Two-electron density-matrix bounds for HBN, (9e, 9o)

The model geometry is linear, with these bond lengths in Å: B–N 1.31; B–H 1.19. H is the Coulomb Hamiltonian of 9 electrons in the 9 natural orbitals of a ²B₁ CASSCF/cc-pVDZ solution, with 2 inner orbitals (2 a₁) kept full. This finite model is defined by its integrals in double precision, and its lower bounds say nothing about the continuum.

Orbitals (C2v labels; main atomic weights):
1 (a₁): mainly s (σ); N 2s 80%, B 2p 8%
2 (a₁): σ(B–H); H 1s 45%, B 2s 28%
3 (a₁): σ(B–N); N 2p 76%, B 2p 14%
4 (b₂): π(B–N); N 2p 65%, B 2p 35%
5 (b₁): π(B–N); N 2p 71%, B 2p 28%
6 (b₂): π*(B–N); B 2p 61%, N 2p 35%
7 (a₁): σ*(B–N, B–H); B 2s 52%, H 1s 21%
8 (b₁): π*(B–N); B 2p 65%, N 2p 28%
9 (a₁): σ*(B–N, B–H); B 2p 44%, H 1s 31%

The determinant Φ with occupations |222210000⟩ and unpaired spins up lies at −79.6342 hartree. E is H's lowest doublet eigenvalue, in millihartree (mEh) from there, and −E will be called the correlation energy. How closely does each positivity condition bound E, and what does it forbid?

Energy bounds are rounded outwards (lower ones down, upper ones up). The gaps and percentages that follow come from the printed numbers, and are rounded down where marked ≥.

⟨H⟩ is linear in the one- and two-electron density matrices (the moments), so its minimum under conditions that every state obeys is a lower bound, here certified in interval arithmetic. The minimizing moments are called the optimum. With annihilators a, occupations n = a†a and their total N, ⟨B†B⟩ ≥ 0 for any linear combination B of monomials aa (D), a†a† (Q) or a†a (G). For aaa (T1) or a†aa (T2), the three-electron terms cancel in ⟨B†B + BB†⟩ ≥ 0. With S_z = S = 1/2, the sum rules are ⟨X(N↑ − 5)⟩ = ⟨X(N↓ − 4)⟩ = ⟨XS₊⟩ = 0 for X = 1 or a†a. They fix 10 ↑↑, 20 ↑↓ and 6 ↓↓ electron pairs, and 6, 20 and 10 hole pairs. The 1,455 distinct moments fill blocks of these sizes.
operators | A₁ | A₂ | B₁ | B₂
D, Q, ΔS_z = 0 | 33 | 8 | 20 | 20
D, Q, ΔS_z = ±1 | 12 | 4 | 10 | 10
G, ΔS_z = 0 | 66 | 16 | 40 | 40
G, ΔS_z = ±1 | 33 | 8 | 20 | 20
T1, ΔS_z = ±1/2 | 100 | 60 | 82 | 82
T1, ΔS_z = ±3/2 | 20 | 20 | 22 | 22
T2, ΔS_z = ±1/2 | 345 | 180 | 264 | 264
T2, ΔS_z = ±3/2 | 100 | 60 | 82 | 82

H couples Φ by V = 150 mEh to a function with occupations |222012000⟩ that lies Δ = 852 above it, so those two alone reach about Δ/2 − √(V² + Δ²/4) = −26. Full CI (2,200 ²B₁ functions) gives a state Ψ with the leading weights |222210000⟩ 0.933, |222012000⟩ 0.016, |222101010⟩ 0.011, |221111100⟩ 0.0073, |221200110⟩ 0.0036, |202210101⟩ 0.0032 and occupations 1.988, 1.979, 1.974, 1.940, 0.987, 0.062, 0.029, 0.027, 0.013. Another doublet lies only about 4.2 mEh higher, so an optimum may resemble a mixture of states more than Ψ. Ψ proves E ≤ −107.428 and is numerically exact, so a lower bound's gap to that is its own slack. Among cheaper upper bounds, CISD (133 functions) gives −101.4, CISDT (541 functions) gives −102.7 and CISDTQ (1,284 functions) gives −107.297, with excitations counted by orbital occupations.

In the ladder, Pauli caps each spin orbital at one electron. An eigenvalue is the least value of a condition's mean square over B with coefficients of norm 1, and the last column has those below −10⁻⁵ of the next two conditions, at each optimum.
conditions | E ≥ | gap | gap over −E | seconds | eigenvalues
D | −6310 | 6202.572 | 5774% | 1.1 | Q −3.5, G −16
D+Pauli | −4246 | 4138.572 | 3852% | 1.0 | Q −1.0, G −4.9
DQ | −1423 | 1315.572 | 1225% | 1.0 | G −2.5, T1 −0.48
DG | −152.4 | 44.972 | 42% | 1.3 | Q −0.055, T1 −0.054
DQG | −135.7 | 28.272 | 26% | 1.3 | T1 −0.016, T2 −0.024
DQG+T1 | −120.29 | 12.862 | 12% | 2.5 | T2 −0.0094
DQG+T2 | −108.182 | 0.754 | 0.70% | 20 | T1 −0.00038
DQG+T1+T2 | −108.172 | 0.744 | 0.69% | 23 | –

D alone lets orbital 2 [σ(B–H)] hold 4.32 electrons, and Pauli closes 33% of the D gap.

The D+Pauli optimum violates Q, for example on orbital 2 [σ(B–H)]. For B = a†₂↑a†₂↓, B†B = (1−n₂↑)(1−n₂↓) = 1 − n₂↑ − n₂↓ + n₂↑n₂↓ has the mean 0.008 in Ψ, but −0.933 in that optimum. In all, Q closes 68% of the D+Pauli gap. Imposing this inequality alone gives E ≥ −3946, or 11% of the gain from Q.

The DQ optimum violates G, for example on orbitals 4 [π(B–N)] and 6 [π*(B–N)]. Take B₁ = a†₆↑a₄↓ and B₂ = a†₄↑a₆↓.
rounded mean of | Ψ | DQ
B₁†B₁ = n₄↓(1−n₆↑) = n₄↓ − n₄↓n₆↑ | 0.958 | −0.019
B₂†B₂ = (1−n₄↑)n₆↓ = n₆↓ − n₄↑n₆↓ | 0.018 | −0.131
B₁†B₂ = a†₄↓a₆↑a†₄↑a₆↓ = −a†₄↑a†₄↓a₆↓a₆↑ | 0.128 | 0.703
The last column's −0.131 for B₂ is already impossible, and the cross term makes it worse. For B = B₁ − B₂, ⟨B†B⟩ = −0.019 − 0.131 − 2×0.703 = −1.556, against 0.720 in Ψ. In all, G closes 98% of the DQ gap. Imposing this 2×2 block alone gives E ≥ −1413, or 0.8% of the gain from G. All of G on these 2 orbitals gives E ≥ −1400, or 1.8% of that gain.

The DG optimum violates Q, for example on orbitals 4, 5 [π(B–N)] and 6, 8 [π*(B–N)]. Take B₁ = a†₆↑a†₈↑ and B₂ = a†₄↑a†₅↑.
rounded mean of | Ψ | DG
B₁†B₁ = (1−n₆↑)(1−n₈↑) = 1 − n₆↑ − n₈↑ + n₆↑n₈↑ | 0.952 | 0.927
B₂†B₂ = (1−n₄↑)(1−n₅↑) = 1 − n₄↑ − n₅↑ + n₄↑n₅↑ | 0.005 | 0.001
B₁†B₂ = a₈↑a₆↑a†₄↑a†₅↑ = a†₄↑a†₅↑a₈↑a₆↑ | −0.062 | −0.071
In the last column the cross term's size exceeds the Cauchy–Schwarz limit √(0.927×0.001) = 0.030. For B = B₁ + 9B₂, ⟨B†B⟩ = 0.927 + 81×0.001 − 18×0.071 = −0.270, against 0.241 in Ψ. In all, Q closes 37% of the DG gap. Imposing this 2×2 block alone gains next to nothing. All of Q on these 4 orbitals gives E ≥ −151.7, or 4.2% of the gain from Q.

The DQG optimum violates T1, for example on orbitals 4 [π(B–N)] and 6 [π*(B–N)]. For B = a₆↑a₄↓a₄↑ (braces are anticommutators), {B†, B} = n₄↑n₄↓n₆↑ + (1−n₄↑)(1−n₄↓)(1−n₆↑) = 1 − n₄↑ − n₄↓ − n₆↑ + n₄↑n₄↓ + n₄↑n₆↑ + n₄↓n₆↑ has the mean 0.002 in Ψ, but −0.006 in that optimum. In all, T1 closes 55% of the DQG gap. Imposing this inequality alone gains next to nothing. All of T1 on these 2 orbitals gains next to nothing.

The DQG optimum violates T2, for example on orbitals 4, 5 [π(B–N)] and 8 [π*(B–N)]. For B = a†₄↓a₈↑a₅↑, {B†, B} = (1−n₄↓)n₅↑n₈↑ + n₄↓(1−n₅↑)(1−n₈↑) = n₄↓ − n₄↓n₅↑ − n₄↓n₈↑ + n₅↑n₈↑ has the mean 0.001 in Ψ, but −0.010 in that optimum. In all, T2 closes 97% of the DQG gap. Imposing this inequality alone gains next to nothing. All of T2 on these 3 orbitals gains next to nothing.

The DQG+T1 optimum violates T2, for example on orbitals 4, 5 [π(B–N)] and 6, 8 [π*(B–N)]. Take B₁ = a†₈↓a₅↑a₄↑, B₂ = a†₅↓a₈↑a₆↑ and B₃ = a†₈↓a₈↑a₆↑, with {B₁†, B₂} = 0.
rounded mean of | Ψ | DQG+T1
{B₁†, B₁} = n₄↑n₅↑(1−n₈↓) + (1−n₄↑)(1−n₅↑)n₈↓ = n₈↓ + n₄↑n₅↑ − n₄↑n₈↓ − n₅↑n₈↓ | 0.9559 | 0.9492
{B₂†, B₂} = (1−n₅↓)n₆↑n₈↑ + n₅↓(1−n₆↑)(1−n₈↑) | 0.0055 | 0.3161
{B₃†, B₃} = n₆↑n₈↑(1−n₈↓) + (1−n₆↑)(1−n₈↑)n₈↓ | 0.0057 | 0.0043
{B₁†, B₃} = [(1−n₈↓) + n₈↓]a†₄↑a†₅↑a₈↑a₆↑ = a†₄↑a†₅↑a₈↑a₆↑ | −0.0623 | −0.0594
{B₂†, B₃} = −[n₆↑n₈↑ − (1−n₆↑)(1−n₈↑)]a†₈↓a₅↓ = (1 − n₆↑ − n₈↑)a†₈↓a₅↓ | −0.0001 | −0.0262
For B = B₁ + B₂ + 12B₃, the last column gives ⟨B†B + BB†⟩ = 0.9492 + 0.3161 + 144×0.0043 − 24×0.0594 − 24×0.0262 = −0.1699, against 0.2846 in Ψ. In all, T2 closes 94% of the DQG+T1 gap. Imposing this 3×3 block alone gives E ≥ −120.26, or 0.2% of the gain from T2. All of T2 on these 4 orbitals gives E ≥ −119.80, or 4.0% of that gain.

The optima's moments, here and above, are uncertified. In this selection, n with no arrow counts both spins, and S is an orbital's spin.
rounded mean of | Ψ | DQG+T1+T2 | DQG+T1 | DQG | DQ
n₁ | 1.988 | 1.988 | 1.982 | 1.972 | 1.154
n₂ | 1.979 | 1.979 | 1.970 | 1.967 | 1.340
n₃ | 1.974 | 1.973 | 1.954 | 1.938 | 1.147
n₄ | 1.940 | 1.921 | 1.626 | 1.563 | 1.136
n₅ | 0.987 | 1.005 | 1.312 | 1.382 | 1.131
n₆ | 0.062 | 0.062 | 0.061 | 0.067 | 0.865
n₇ | 0.029 | 0.030 | 0.036 | 0.039 | 0.821
n₈ | 0.027 | 0.028 | 0.045 | 0.055 | 0.860
n₉ | 0.013 | 0.013 | 0.014 | 0.017 | 0.545
a†₆↑a†₆↓a₄↓a₄↑ | −0.128 | −0.125 | −0.094 | −0.094 | −0.703
a†₇↑a†₇↓a₂↓a₂↑ | −0.050 | −0.051 | −0.053 | −0.059 | 0.016
a†₇↑a†₇↓a₃↓a₃↑ | −0.043 | −0.043 | −0.043 | −0.042 | 0.049
S₄·S₆ | −0.013 | −0.013 | −0.008 | −0.005 | 0.626
S₃·S₇ | −0.007 | −0.007 | −0.008 | −0.010 | 0.110

So −108.172 ≤ E ≤ −107.428. CISD provably holds at least 101.4/135.7 ≥ 74.7% of the correlation energy by DQG, and 101.4/108.172 ≥ 93.7% by DQG+T1+T2.